Metropolis dynamics of a binary source with two bits of memory

A doubly infinite stationary sequence of bits continues with a 1 after 00, 01, 10 and 11 with probabilities 1/3, 1/4, 1/4 and 2/3. Each site flips at the rate min(1, new probability/old probability). Bound the generator's gap Δ in equilibrium.

All bounds are rounded outwards (lower ones down, upper ones up), and the certificate's g − Σa is rounded down. The percentage width comes from the printed bounds, as does the percentage after “at least”, which is rounded down.

Minus the generator is H = Σhᵢ, where hᵢ flips site i (the dot), and is a projector times the sum g of its two rates:
context | 0 → 1 | 1 → 0 | g
00·00 | 81/128 | 1 | 209/128
00·01 10·00 | 27/64 | 1 | 91/64
00·10 01·00 | 1/6 | 1 | 7/6
00·11 11·00 | 1 | 1 | 2
01·01 10·10 | 1/9 | 1 | 10/9
01·10 | 32/81 | 1 | 113/81
01·11 11·10 | 1 | 27/64 | 91/64
10·01 | 9/32 | 1 | 41/32
10·11 11·01 | 2/3 | 1 | 5/3
11·11 | 1 | 9/128 | 137/128

Path coupling gives Δ ≥ κ if a one-site difference between two copies always heals faster, by κ, than it spreads. It spreads to a neighbour at the difference of that neighbour's two flip rates. The worst contexts, one for each net rate:
context | healing rate | spreading rates at offsets −2,−1,1,2 | net
0001·1110 | 91/64 | 5/6, 0, 119/128, 37/64 | −353/384
0011·1110 | 137/128 | 0, 37/64, 119/128, 37/64 | −65/64
1111·1111 | 137/128 | 45/128, 119/128, 119/128, 45/128 | −191/128
0111·1111 | 137/128 | 37/64, 119/128, 119/128, 45/128 | −55/32
0111·1110 | 137/128 | 37/64, 119/128, 119/128, 37/64 | −249/128
So it fails.

On 2 free sites (in parentheses) between fixed ones, the slowest blocks of H are
01(00,01,10,11)01 (and 1 more with this spectrum): [[1161,−729,−432,0], [−2592,3616,0,−1024], [−2592,0,4320,−1728], [0,−2592,−2592,5184]]/2592, eigenvalues 0, 1.08, 1.52, 2.91
01(00,01,10,11)10: [[128,−64,−64,0], [−576,1152,0,−576], [−576,0,1152,−576], [0,−243,−243,486]]/576, characteristic polynomial x(x − 2)(288x² − 883x + 361), eigenvalues 0, 0.486, 2, 2.58
01(00,01,10,11)11 (and 1 more with this spectrum): [[896,−768,−128,0], [−1152,2304,0,−1152], [−1152,0,2304,−1152], [0,−486,−81,567]]/1152, characteristic polynomial x(x − 2)(1152x² − 3767x + 1904), eigenvalues 0, 0.625, 2, 2.65
11(00,01,10,11)11: [[512,−256,−256,0], [−384,768,0,−384], [−384,0,768,−384], [0,−27,−27,54]]/384, characteristic polynomial x(x − 2)(192x² − 667x + 319), eigenvalues 0, 0.573, 2, 2.90

On 3 free sites, the slowest blocks of H are
00(000,001,010,011,100,101,110,111)10 (and 1 more with this spectrum): eigenvalues 0, 0.799, 1.34, 1.87, 2.37, …
01(000,001,010,011,100,101,110,111)10: eigenvalues 0, 0.561, (43 − √337)/18, 1.70, 1.71, …
01(000,001,010,011,100,101,110,111)11 (and 1 more with this spectrum): eigenvalues 0, 0.512, 1.49, 1.96, 2.17, …
11(000,001,010,011,100,101,110,111)11: [[876,−384,−108,0,−384,0,0,0], [−384,896,0,−256,0,−256,0,0], [−384,0,1152,−384,0,0,−384,0], [0,−384,−162,930,0,0,0,−384], [−384,0,0,0,896,−256,−256,0], [0,−384,0,0,−384,1152,0,−384], [0,0,−162,0,−384,0,930,−384], [0,0,0,−27,0,−27,−27,81]]/384, eigenvalues 0, 0.434, 1.56, 2.03, 2.59, …

A short certificate, checked exactly, is M = 0.5{h₁,h₂} + 0.5{h₂,h₃} + {h₁,h₃} + ΣᵢΣ_P aᵢ(P) g(P) Pᵢ ≥ 0, where h = Σg(P) P, with one projector P for each context:
context | g | a₁, a₂, a₃ | g − Σa
00·00 | 209/128 | 0.6, 0.2, 0.67 | 0.1628125
00·01 | 91/64 | 0.4, 0.2, 0.66 | 0.161875
00·10 | 7/6 | −0.1, 0, 1.1 | 0.166
00·11 | 2 | 0.25, 0.6, 0.99 | 0.16
01·00 | 7/6 | 1.1, 0, −0.1 | 0.166
01·01, 10·10 | 10/9 | −0.2, 1.4, −0.25 | 0.161
01·10 | 113/81 | 0.8, −0.3, 0.73 | 0.165
01·11 | 91/64 | 0.4, 0.05, 0.81 | 0.161875
10·00 | 91/64 | 0.6, 0.2, 0.46 | 0.161875
10·01 | 41/32 | 0.5, 0.2, 0.42 | 0.16125
10·11 | 5/3 | 0.1, 1, 0.4 | 0.166
11·00 | 2 | 1, 0.6, 0.24 | 0.16
11·01 | 5/3 | 0.35, 1.07, 0.08 | 0.166
11·10 | 91/64 | 0.8, 0.05, 0.41 | 0.161875
11·11 | 137/128 | 0.3, 0.3, 0.31 | 0.1603125
The anticommutators have total weight 1 at each distance up to 2, as in H², and farther terms commute and have products ≥ 0. So the translates of M add up to at most H² − 0.16H, and Δ ≥ 0.16.

The transfer matrix on 00, 01, 10, 11 is [[8,4,0,0], [0,0,9,3], [9,3,0,0], [0,0,4,8]]/12. From (x − 1)(144x³ − 48x² − 11x − 5) = 0 its top eigenvalue is 1, with left vector (9, 4, 4, 3) and right (1, 1, 1, 1). So P(000) = 3/10, P(001) = 3/20, P(010) = 3/20, P(011) = 1/20, P(100) = 3/20, P(101) = 1/20, P(110) = 1/20, P(111) = 1/10.

Upper bounds. A test function Σₓe^(ikx)uₓ gives Δ ≤ f/S, its Dirichlet form over its variance, per site. Below, [w] is 1 where the string w occurs and 0 elsewhere. For u = [11] at k = 0, f sums probability × rate × |change|² over one direction of each move that contributes: 0(1→0)1 1/20 × 1 × 1; 1(1→0)0 1/20 × 1 × 1; 01(1→0)10 1/90 × 1 × 4; 01(1→0)11 1/45 × 27/64 × 4; 11(1→0)10 1/45 × 27/64 × 4; 11(1→0)11 2/45 × 9/128 × 4. S is the Fourier sum of the covariances at all distances. The best few distinct bounds from each length of string, with k the best multiple of π/2 or π/3 for each u:
u | mean | covariance at distance 0, 1, … | k | S | f | Δ ≤
[0] | 13/20 | 91/400, 11/400, 11/400 | 0 | 1347/3200 | 163/576 | 0.673
[00] | 9/20 | 99/400, 39/400, −1/400 | 0 | 1611/3200 | 7/10 | 1.40
[11] | 3/20 | 51/400, 31/400, 53/1200 | 0 | 1563/3200 | 167/720 | 0.475
[010] | 3/20 | 51/400, −9/400, 9/1600 | 2π/3 | 0.154 | 307/1440 | 1.39
[111] | 1/10 | 9/100, 17/300, 31/900 | 0 | 291/800 | 521/2880 | 0.498
[1111] | 1/15 | 14/225, 1/25, 17/675, 31/2025 | 0 | 19/72 | 197/1440 | 197/380
Optimizing u on 3, 4, 5, 7, 9 sites (4, 8, 16, 64, 256 parameters, 0.5 s) gives Δ ≤ 0.435, 0.413, 0.407, 0.400, 0.398 at k = 0.

Lower bounds. Let εₘ be the least nonzero level of m consecutive terms with the worst fixed boundary. Terms more than 2 apart commute, so their products are ≥ 0, and ‖h‖ ≤ 2. Squaring the block and adding its translates, as Knabe did, then gives Δ ≥ (mεₘ − 2² × 2)/(m − 2), which no length below makes positive. More flexibly, a semidefinite program makes Σᵢⱼhᵢhⱼ/(m − |i − j|) − γΣhᵢ/m + Y⊗1 − 1⊗Y ≥ 0 on the block, where Y acts on the excited states of m − 1 terms, within each class of strings that they connect. Over all translates Y cancels and only distant products are missing, so H² ≥ γH and Δ ≥ γ.
m | largest matrix | εₘ ≥ | that boundary | unknowns in Y | γ | seconds
3 | 8 | 0.4340 | 11…11 | 96 | 0.180 | 0.09
4 | 16 | 0.3701 | 11…11 | 448 | 0.253 | 0.2
5 | 32 | 0.3387 | 11…11 | 1920 | 0.299 | 2
6 | 64 | 0.3246 | 11…11 | 7936 | 0.336 | 89
7 | 128 | 0.3200 | 11…11 | – | not run | 0.1
8 | 256 | 0.3207 | 11…11 | – | not run | 0.6

What mattered at m = 5. Each version of that inequality is limited by a worst block state (uncertified), whose products at distance 0, 1, … add up to about the best γ, in units of its energy. With Y = 0 it has 12, 24, 28, 24, 12% of its energy on successive terms, whereas Y forces equal shares.
version | % of its energy in the leading contexts | products by distance | γ
Y = 0 | 11·11: 52, 10·11: 11, 11·01: 11, 01·11: 7, the rest: 19 | 1.3475, −1.0062, −0.3293, 0.0133, 0.0022 | 0.0274
no products beyond distance 2 | 11·11: 52, 10·11: 10, 11·01: 10, 01·11: 8, the rest: 20 | 1.337, −0.858, −0.295 | 0.184
full | 11·11: 38, 01·11: 10, 11·10: 10, 10·11: 10, the rest: 32 | 1.414, −0.812, −0.374, 0.044, 0.027 | 0.299

So 0.336 ≤ Δ ≤ 0.398, a width of 16% of the upper bound. The level ε₈ ≤ 0.3208, with 5, 11, 16, 18, 18, 16, 11, 5% of its energy on successive terms, lies at least 4.5% below Δ: the ends put it inside the bulk gap.